Counting the levels of a Green–Sellin–Zachor potential

In the continuum in three dimensions, H = −½∇² + V(r) in atomic units, with V(r) = −(1 + 5/(1 + 1.5(e^(2r) − 1)))/r. For E = −0.01, −0.02 and −0.04, limit the number N(ℓ) of levels below E with angular momentum ℓ, and the total Σ(2ℓ + 1)N(ℓ).

Limits and their constants are rounded outwards to the digits shown (lower ones down, upper ones up), before being turned into whole counts; bounds on q may have an extra margin. The tables' limits and the percentages come from the printed numbers.

In t = ln r, N(ℓ) counts the levels of −d²/dt² − q below −λ², where λ = ℓ + ½ and q = r²(E − V)/0.5. At E = −0.01, q = r(2 − 0.02r + 20/(3e^(2r) − 1)), which peaks at r ≈ 50 and vanishes at 100. As q ≤ 50.01 ≤ 7.5², only ℓ ≤ 6 can count (Hardy). Each nodal interval needs its own share of ∫q₊^p dt, where q₊ = max(q, 0) (Bargmann for p = 1, otherwise Glaser–Martin–Grosse–Thirring):
∫q₊ dt ≈ 104.05, times 1/2, gives N ≤ 52.03/λ
∫q₊² dt ≈ 3344.5, times 3/16, gives N ≤ 627.1/λ³
∫q₊⁴ dt ≈ 5714400, times 945/8192, gives N ≤ 659200/λ⁷
∫√q₊ dt ≈ 24.814, times 2/π, gives N ≤ 15.80, as V is monotonic (Calogero–Cohn)
Solvable wells in t, with y ∝ r^b, give both limits. Morse's c + A(2y − y²) has ⌈(√A − √(λ² − c))/|b| − ½⌉ levels. A negative count means none. Interval arithmetic proves:
(a) Aimed at ℓ = 0, y = r/50 allows q ≥ 50(2y − y²), so N ≥ ⌈6.571 − λ⌉.
(b) Aimed at ℓ = 4, y = r/50 allows q ≤ 2.01 + 48(2y − y²), so N ≤ ⌈6.429 − √(λ² − 2.01)⌉ for λ² > 2.01.
(c) Aimed at ℓ = 0, y = (r/50)^(3/4) allows q ≤ 0.02 + 50(2y − y²), so N ≤ ⌈8.929 − 4√(λ² − 0.02)/3⌉.
The table has the three integral limits that depend on λ, which are to be rounded down, and the lettered ones, which are to be rounded up. Then come the range that all the limits prove, Calogero and Cohn's included, and the true N from a validated node count.
ℓ | p=1 | p=2 | p=4 | (a) | (b) | (c) | proved | N
0 | 104.1 | 5020 | 84400000 | 6.07 | none | 8.29 | 7–9 | 7
1 | 34.7 | 186 | 38600 | 5.07 | 5.94 | 6.94 | 6 | 6
2 | 20.9 | 40.2 | 1090 | 4.07 | 4.37 | 5.61 | 5 | 5
3 | 14.9 | 14.7 | 103 | 3.07 | 3.23 | 4.27 | 4 | 4
4 | 11.6 | 6.89 | 17.7 | 2.07 | 2.16 | 2.94 | 3 | 3
5 | 9.46 | 3.77 | 4.33 | 1.07 | 1.12 | 1.60 | 2 | 2
6 | 8.01 | 2.29 | 1.35 | 0.07 | 0.09 | 0.27 | 1 | 1
The total, 140, is bracketed by 7 + 18 + 25 + 28 + 27 + 22 + 13 = 140 and 9 + 18 + 25 + 28 + 27 + 22 + 13 = 142. For ℓ ≤ 6, Bargmann alone allows 706, and all the integrals 333. Numerically, as λ rises from ½, N drops at λ ≈ 1.11, 1.67, 2.57, 3.57, 4.57, 5.57 and 6.57. These have Σλ ≈ 25.63 and Σλ³ ≈ 620.3, which are 49% and 99% of their Lieb–Thirring limits, 52.03 and 627.1.

At E = −0.02, q = r(2 − 0.04r + 20/(3e^(2r) − 1)), which peaks at r ≈ 25 and vanishes at 50.0. As q ≤ 25.01 ≤ 5.5², only ℓ ≤ 4 can count. The integrals are about 54.055, 844.44, 357260 and 18.310, so N ≤ 27.03/λ, 158.4/λ³, 41220/λ⁷ and 11.66.
(a) Aimed at ℓ = 0, y = r/25 allows q ≥ 25(2y − y²), so N ≥ ⌈4.500 − λ⌉.
(b) Aimed at ℓ = 3, y = r/25 allows q ≤ 2.01 + 23(2y − y²), so N ≤ ⌈4.296 − √(λ² − 2.01)⌉ for λ² > 2.01.
(c) Aimed at ℓ = 0, y = (r/21)^(3/4) allows q ≤ 27(2y − y²), so N ≤ ⌈6.429 − 4λ/3⌉.
ℓ | p=1 | p=2 | p=4 | (a) | (b) | (c) | proved | N
0 | 54.1 | 1270 | 5280000 | 4.00 | none | 5.77 | 4–6 | 5
1 | 18.1 | 46.94 | 2420 | 3.00 | 3.81 | 4.43 | 3–4 | 4
2 | 10.9 | 10.2 | 67.6 | 2.00 | 2.24 | 3.10 | 2–3 | 3
3 | 7.73 | 3.70 | 6.41 | 1.00 | 1.10 | 1.77 | 1–2 | 2
4 | 6.01 | 1.74 | 1.11 | 0.00 | 0.03 | 0.43 | 0–1 | 1
The total, 55, is bracketed by 4 + 9 + 10 + 7 = 30 and 6 + 12 + 15 + 14 + 9 = 56.

At E = −0.04, q = 2r(1 − 0.04r + 10/(3e^(2r) − 1)), which peaks at r ≈ 12 and vanishes at 25.0. As q ≤ 12.51 ≤ 4.5², only ℓ ≤ 3 can count. The integrals are about 29.055, 219.30, 22433 and 13.715, so N ≤ 14.53/λ, 41.12/λ³, 2588/λ⁷ and 8.74.
(a) Aimed at ℓ = 0, y = r/12 allows q ≥ 12(2y − y²), so N ≥ ⌈2.964 − λ⌉.
(b) Aimed at ℓ = 2, y = r/12 allows q ≤ 1.93 + 11(2y − y²), so N ≤ ⌈2.817 − √(λ² − 1.93)⌉ for λ² > 1.93.
(c) Aimed at ℓ = 0, y = (r/11)^(2/3) allows q ≤ 13(2y − y²), so N ≤ ⌈4.909 − 3λ/2⌉.
ℓ | p=1 | p=2 | p=4 | (a) | (b) | (c) | proved | N
0 | 29.1 | 329 | 332000 | 2.46 | none | 4.16 | 3–5 | 4
1 | 9.69 | 12.2 | 152 | 1.46 | 2.26 | 2.66 | 2–3 | 2
2 | 5.82 | 2.64 | 4.25 | 0.46 | 0.74 | 1.16 | 1 | 1
3 | 4.16 | 0.96 | 0.41 | −0.54 | −0.39 | −0.34 | 0 | 0
The total, 15, is bracketed by 3 + 6 + 5 = 14 and 5 + 9 + 5 = 19.